Ground-state positivity for a compass model on a graph of six sites and seven bonds

Each site has a spin ½ with Pauli matrices X, Y, Z, and a string is a product of these. Without a trial state, bound ⟨O⟩ from below in every ground state, for
  (a) H = −4Y₁Y₂ − X₁X₃ − Z₂Z₄ − 2Y₃Y₄ − Z₃Z₅ − X₄X₅ − 4X₄X₆
    O = X₄X₅
  (b) H = 2X₁X₂ + 2Y₁Y₃ + 3Z₂Z₄ + 2Z₃Z₄ + 2X₃X₅ + 3Y₄Y₅ + 2X₄X₆
    O = −Y₁Y₃
  (c) H = −X₁X₂ + Y₁Y₃ − Z₂Z₄ + X₃X₄ − Z₃Z₅ − X₄X₅ − Y₄Y₆
    O = X₁X₂
  (d) H = Z₁Z₂ + Y₁Y₃ + X₂X₄ + Z₃Z₄ + X₃X₅ + Z₄Z₅ + Y₄Y₆
    O = −Y₄Y₆

Lower bounds are rounded down. Percentages come from the rounded numbers as printed.

(a) No operator A can lower a ground state's energy E₀, so ⟨A†[H, A]⟩ = ⟨A†(H − E₀)A⟩ ≥ 0. Write Re for the Hermitian part. Squares have nonnegative means in any state. Take
  A₁ = Z₄ − iY₄X₆
    [H, A₁] = 2Z₂X₄X₆ − 4iY₃X₄ + 2iY₄X₅ − 2Z₄X₅X₆ + 8iY₄X₆ − 8Z₄
    Re(A₁†[H, A₁]) = −16 + 4X₄X₅ − 4X₅X₆ + 16X₄X₆ + 2Z₂Z₄ + 4Y₃Y₄
  A₂ = 3Z₅ − iX₄Y₅
    [H, A₂] = −2Z₂Y₄Y₅ + 4Y₃Z₄Y₅ + 2Z₃X₄X₅ + 6iX₄Y₅ − 2Z₅
    Re(A₂†[H, A₂]) = −12 + 2Z₂Z₄ + 4Y₃Y₄ + 2Z₃Z₅ + 20X₄X₅
  A₃ = 4 − X₄X₅ − Z₂Z₄ − 2Y₃Y₄ − 4X₄X₆
    A₃² = 38 − 8X₄X₅ − 8Z₂Z₄ − 16Y₃Y₄ − 32X₄X₆ + 8X₅X₆
Let W = 2Re(A₁†[H, A₁]) + 2Re(A₂†[H, A₂]) + A₃², and compare it with O term by term:
operator | coefficient in W | in 40·O
X₄X₅ | 2·4 + 2·20 − 8 = 40 | 40
X₅X₆ | 2·(−4) + 8 = 0 | 0
X₄X₆ | 2·16 − 32 = 0 | 0
Z₂Z₄ | 2·2 + 2·2 − 8 = 0 | 0
Y₃Y₄ | 2·4 + 2·4 − 16 = 0 | 0
Z₃Z₅ | 2·2 = 4 | 0
1 | 2·(−16) + 2·(−12) + 38 = −18 | 0
So 40·O = W + 18 − 4Z₃Z₅. As ⟨W⟩ ≥ 0 and no string's mean exceeds 1 in size, ⟨O⟩ ≥ (18 − 4)/40 = 0.35.

Numerically (uncertified) the least mean is 0.663, of which the bound proves 53%.

(b) Take
  A₁ = 5X₁ + 2iZ₁Y₃
    [H, A₁] = 8Y₁X₂Y₃ − 20iZ₁Y₃ − 8X₁ + 8Z₁X₃Z₄ − 8Z₁Z₃X₅
    Re(A₁†[H, A₁]) = −80 − 16X₁X₂ − 116Y₁Y₃ − 16Z₃Z₄ − 16X₃X₅
  A₂ = 1 + 3Y₁Y₃ − 2X₁X₂ + Z₃Z₄ + X₃X₅ − 2iZ₁X₂Y₃ + iY₁X₃Z₄ − iY₁Z₃X₅
    A₂†A₂ = 22 + 10Y₁Y₃ + 8X₁X₂ + 8Z₃Z₄ + 8X₃X₅
Let W = Re(A₁†[H, A₁]) + 2A₂†A₂:
operator | in W | in 96·O
Y₁Y₃ | −116 + 2·10 = −96 | −96
X₁X₂ | −16 + 2·8 = 0 | 0
Z₃Z₄ | −16 + 2·8 = 0 | 0
X₃X₅ | −16 + 2·8 = 0 | 0
1 | −80 + 2·22 = −36 | 0
So 96·O = W + 36. As ⟨W⟩ ≥ 0, ⟨O⟩ ≥ 3/8 = 0.375.

Numerically the least mean is 0.497, of which the bound proves 75%.

(c) Take
  A₁ = 2Y₁ + iZ₁X₂
    [H, A₁] = −4iZ₁X₂ − 2Y₁ − 2X₁X₂Y₃ + 2Z₁Y₂Z₄
    Re(A₁†[H, A₁]) = −8 + 10X₁X₂ − 2Y₁Y₃ + 2Z₂Z₄
  A₂ = 9Y₁ + 4iZ₁X₂ + 4Y₃ − 4Y₁Z₂Z₄
    A₂†A₂ = 129 − 72X₁X₂ + 72Y₁Y₃ − 72Z₂Z₄ − 32Y₁Z₂Y₃Z₄
Let W = 36Re(A₁†[H, A₁]) + A₂†A₂:
operator | in W | in 288·O
X₁X₂ | 36·10 − 72 = 288 | 288
Y₁Y₃ | 36·(−2) + 72 = 0 | 0
Z₂Z₄ | 36·2 − 72 = 0 | 0
Y₁Z₂Y₃Z₄ | −32 | 0
1 | 36·(−8) + 129 = −159 | 0
So 288·O = W + 159 + 32Y₁Z₂Y₃Z₄. Thus ⟨O⟩ ≥ (159 − 32)/288 = 127/288 ≥ 0.4409.

Numerically the least mean is 0.855, of which the bound proves 52%.

(d) Take
  A₁ = 5Z₆ − 2iY₄X₆
    [H, A₁] = 4X₂Z₄X₆ − 4Z₃X₄X₆ − 4X₄Z₅X₆ + 10iY₄X₆ − 4Z₆
    Re(A₁†[H, A₁]) = −40 − 8X₂X₄ − 8Z₃Z₄ − 8Z₄Z₅ − 58Y₄Y₆
  A₂ = 10X₄ + 5iZ₄Y₆ + 4X₂ − 4iZ₃Y₄ − 4iY₄Z₅
    A₂†A₂ = 173 + 100Y₄Y₆ + 80X₂X₄ + 80Z₃Z₄ + 80Z₄Z₅ + 32Z₃Z₅
Let W = 10Re(A₁†[H, A₁]) + A₂†A₂:
operator | in W | in 480·O
Y₄Y₆ | 10·(−58) + 100 = −480 | −480
X₂X₄ | 10·(−8) + 80 = 0 | 0
Z₃Z₄ | 10·(−8) + 80 = 0 | 0
Z₄Z₅ | 10·(−8) + 80 = 0 | 0
Z₃Z₅ | 32 | 0
1 | 10·(−40) + 173 = −227 | 0
So 480·O = W + 227 − 32Z₃Z₅. Thus ⟨O⟩ ≥ (227 − 32)/480 = 13/32 ≥ 0.4062.

Numerically the least mean is 0.655, of which the bound proves 62%.